Dicke model of 4 + 4 qubits

Qubits with Pauli matrices X, Y, Z form groups of N = 4 and 4, and Σₛ sums over group s. They couple to an untruncated mode through q = a + a† and yₛ = ΣₛXᵢ/√Nₛ. In units of a's quantum,
H = a†a + 0.125Σ₁Zᵢ + 0.25Σ₂Zᵢ + 0.6qy₁ + 0.5qy₂.
Enclose the ground energy E over all spin sectors, and ⟨q²⟩.

Bounds are rounded outwards (lower ones down, upper ones up), and product states' energies are rounded up. Gaps come from the printed numbers.

With |A|² = A†A, a†a = |a − a†|²/4 + q²/4 − 1/2, so the commuting coordinates x = (q, y₁, y₂) have the potential xᵀKx/4, with K = [1, 1.2, 1; 1.2, 0, 0; 1, 0, 0]. The qubits' splittings are Δ = 0.25, 0.5. If each group were an oscillator (Holstein–Primakoff), the squared frequencies would be the eigenvalues of diag(1, 0.25, 0.5)(K + diag(0, 0.25, 0.5)), so z³ − 1.3125z² − 0.531875z + 0.105625 = 0 and z ≈ −0.440, 0.150, 1.60. A negative root means that ⟨X⟩ = 0 is unstable at large N, so there is no estimate. A product state with ⟨X⟩ = 0.995, 0.974, and each mode in its best Gaussian state, gives E ≤ −4.97670. Ritz's method on 775 permutation-symmetric states about ⟨X⟩ = 0 gives E ≤ −4.98202, a gain of C ≈ 0.00532.

From below, subtract |A|²/4 for one operator A on each mode and each qubit, as if the ground state were a Gaussian in x.
For a: A = (a − a†) + 0.995q + 1.269y₁ + 0.919y₂. Its commutator leaves (0.995 − 1)/2 = −0.0025.
For a qubit of group 1: A = −icY + 1.616(X − y₁/√4) + (0.035q + 0.367y₁ − 0.29y₂)/√4. Its own X has the weight 1.616 + (0.367 − 1.616)/4 = 1.30375, so c = 0.25/1.30375 ≈ 0.19175 makes the commutator supply 0.125Z. In the sum over the group, Σ(X − y/√N)² = N − y² and its cross terms cancel, so the group costs 4(c² + 1.616²)/4 ≤ 2.64823.
For a qubit of group 2: A = −icY + 1.494(X − y₂/√4) + (0.082q − 0.929y₁ + 1.14y₂)/√4. Its own X has the weight 1.494 + (1.14 − 1.494)/4 = 1.4055, so c = 0.5/1.4055 ≈ 0.35575, and the cost is 4(c² + 1.494²)/4 ≤ 2.3586.
Let W's rows be the linear forms in x that end each A. What is left of K is
K + diag(0, 1.616², 1.494²) − WᵀW = [0.002026, 0.000678, 0.002265; 0.000678, 0.003365, −0.000721; 0.002265, −0.000721, 0.003775].
That is positive semidefinite, with the nonzero pivots 0.0020, 0.0031, 5.5e-4, so E ≥ −0.0025 − 2.64823 − 2.3586 = −5.00933.

With more digits, and with parts of W left out:
restriction | lower bound | gap/C | time
no x in the mode's A (adiabatic) | −5.477 | 93 | 10 ms
W diagonal | −5.567 | 110 | 10 ms
no q in the qubits' A | −5.009 | 5.1 | 10 ms
no y in the mode's A | −5.464 | 91 | 10 ms
no restriction | −5.00624 | 4.6 | 9 ms

Re-optimized squares give H + 0.01q² ≥ −4.81672 and H − 0.01q² ≥ −5.21146. Subtracting E ≤ −4.98202 and dividing shows 16.53 ≤ ⟨q²⟩ ≤ 22.944 in the ground state, where a's vacuum has 1.

With one thing changed, and C taken afresh in each row:
change | product state's ⟨X⟩ | its energy | oscillator estimate | E | gap/C
mode–qubit couplings × 0.25 | 0, 0 | −1.50000 | −1.53377 | [−1.53271, −1.53257] | 0.0043
× 0.5 | 0.902, 0.656 | −1.726 | unstable | [−1.815, −1.781] | 0.62
× 0.75 | 0.985, 0.921 | −2.963 | unstable | [−3.013, −2.977] | 2.6
× 1.5 | 0.999, 0.995 | −10.9509 | unstable | [−10.9648, −10.9522] | 9.7
× 2 | 1, 0.998 | −19.3880 | unstable | [−19.4022, −19.3947] | 1.1
each N × 4 | 0.995, 0.974 | −19.9068 | unstable | [−19.9325, −19.9120] | 3.9
each N × 20 | 0.995, 0.974 | −99.5341 | unstable | [−99.5599, −99.5401] | 3.3